Anisotropic intensity-dependent Rabi model with a Stark term: lowest level of a sector

A doublet (σz = ±1, σ₊ = σ₋† = |↑⟩⟨↓|) couples to an untruncated oscillator a. In units of a's quantum,
H = a†a + 0.1σz − 0.5σz a†a + 0.1(a√(a†a)σ₊ + √(a†a)a†σ₋) + 0.25(√(a†a)a†σ₊ + a√(a†a)σ₋).
Enclose the lowest energy E among the states that H connects to |0,↓⟩ (no quanta).

Bounds are rounded outwards (lower ones down, upper ones up). Gaps, misses and percentage errors come from the printed numbers.

a√(a†a)σ₊ annihilates |0,↓⟩, and √(a†a)a†σ₊ and √(a†a)a†σ₋ alternately generate |0,↓⟩, |1,↑⟩, |2,↓⟩, |3,↑⟩, |4,↓⟩, …. In this chain d(n) = ⟨n|H|n⟩ and β(n) = ⟨n−1|H|n⟩², counting sites from 0.
|2j,↓⟩: d(2j) = 2j − 0.1 + 0.5(2j) = 3j − 0.1, β(2j) = 0.01(2j)².
|2j+1,↑⟩: d(2j+1) = (2j+1) + 0.1 − 0.5(2j+1) = j + 0.6, β(2j+1) = 0.0625(2j+1)².
Thus d = −0.1, 0.6, 2.9, 1.6, 5.9, 2.6, 8.9, 3.6, … and β = 0, 0.0625, 0.04, 0.5625, 0.16, 1.5625, 0.36, 3.0625, ….

For any weight q > 0, a link can lower the energy by at most qψ(n)² + (β/q)ψ(n−1)², by a completed square. So H ≥ diag R, with R(n) = d(n) − q(n) − β(n+1)/q(n+1) and q(0) = 0. The weights q(2j) = 0.25(2j) and q(2j+1) = 0.25(2j+1) give
R(2j) = 3j − 0.1 − 0.25(2j) − 0.25(2j+1) = 2j − 0.35,
R(2j+1) = j + 0.6 − 0.25(2j+1) − 0.04(2j+2) = 0.42j + 0.27.
So R = −0.35, 0.27, 1.65, 0.69, 3.65, … and E ≥ R(0) = −0.35.

Now keep sites 0 to 3 exact. Beyond site 3, R(n) ≥ R(5) = 1.11 ≥ x = −0.1816, so there the pivots of H − x, eliminated inwards by p(n) = d(n) − x − β(n+1)/p(n+1), are at least q(n). From q(4) = 1, rounding down:
p(3): 1.7816 − 0.16/1 → 1.6216
p(2): 3.0816 − 0.5625/1.6216 → 2.7347
p(1): 0.7816 − 0.04/2.7347 → 0.7669
p(0): 0.0816 − 0.0625/0.7669 → 0.0001
All are positive, so E ≥ −0.1816. The state ψ = (50, −16, 1) has Σψ² = 2757 and Σdψ² = −250 + 153.6 + 2.9 = −93.5, and the links subtract 2(800√0.0625 + 16√0.04) ≥ 406.4, so ⟨H⟩ ≤ (−93.5 − 406.4)/2757 ≤ −0.1813.

The coupling lowers the level by S = d(0) − E ≈ 0.0815. Each row is a separate certificate, whose pivots keep more digits than the worked ones.
last site kept | lower (pivots) | upper (chain cut there) | gap/S | time
1 | −0.1883 | −0.1801 | 0.10 | 3 ms
2 | −0.18175 | −0.18134 | 0.0050 | 3 ms
3 | −0.181500 | −0.181484 | 2.0e-4 | 3 ms
4 | −0.18148706 | −0.18148642 | 7.9e-6 | 3 ms
5 | −0.181486695 | −0.181486668 | 3.3e-7 | 3 ms

The bound −0.35 misses by 207% of S, of which 36% is ⟨R⟩ − R(0) and 64% the dropped squares. Uncertified, ⟨a†a⟩ ≈ 0.0973 and ⟨σz⟩ ≈ −0.808.

Second-order perturbation theory about site 0 gives −0.1 − 0.0625/0.7 ≈ −0.1893, which is too low by 9.6% of S. Fourth order adds (0.0625/0.7²)(0.0625/0.7 − 0.04/3) ≈ 0.0097, and the sum, −0.1796, is too high by 2.3% of S. Without the odd links (rotating-wave approximation) the lowest level is the unpaired |0,↓⟩, at −0.1, which is too high by 100% of S.

With the couplings scaled by λ, new round weights, and the miss and S taken from each row's upper bound:
λ | bound from the least R | E | its miss/S
0.25 | −0.13125 | [−0.10555, −0.10554] | 464%
0.5 | −0.1625 | [−0.1218, −0.1217] | 188%
1.5 | −0.475 | [−0.269, −0.268] | 123%
2 | −0.725 | [−0.378, −0.377] | 126%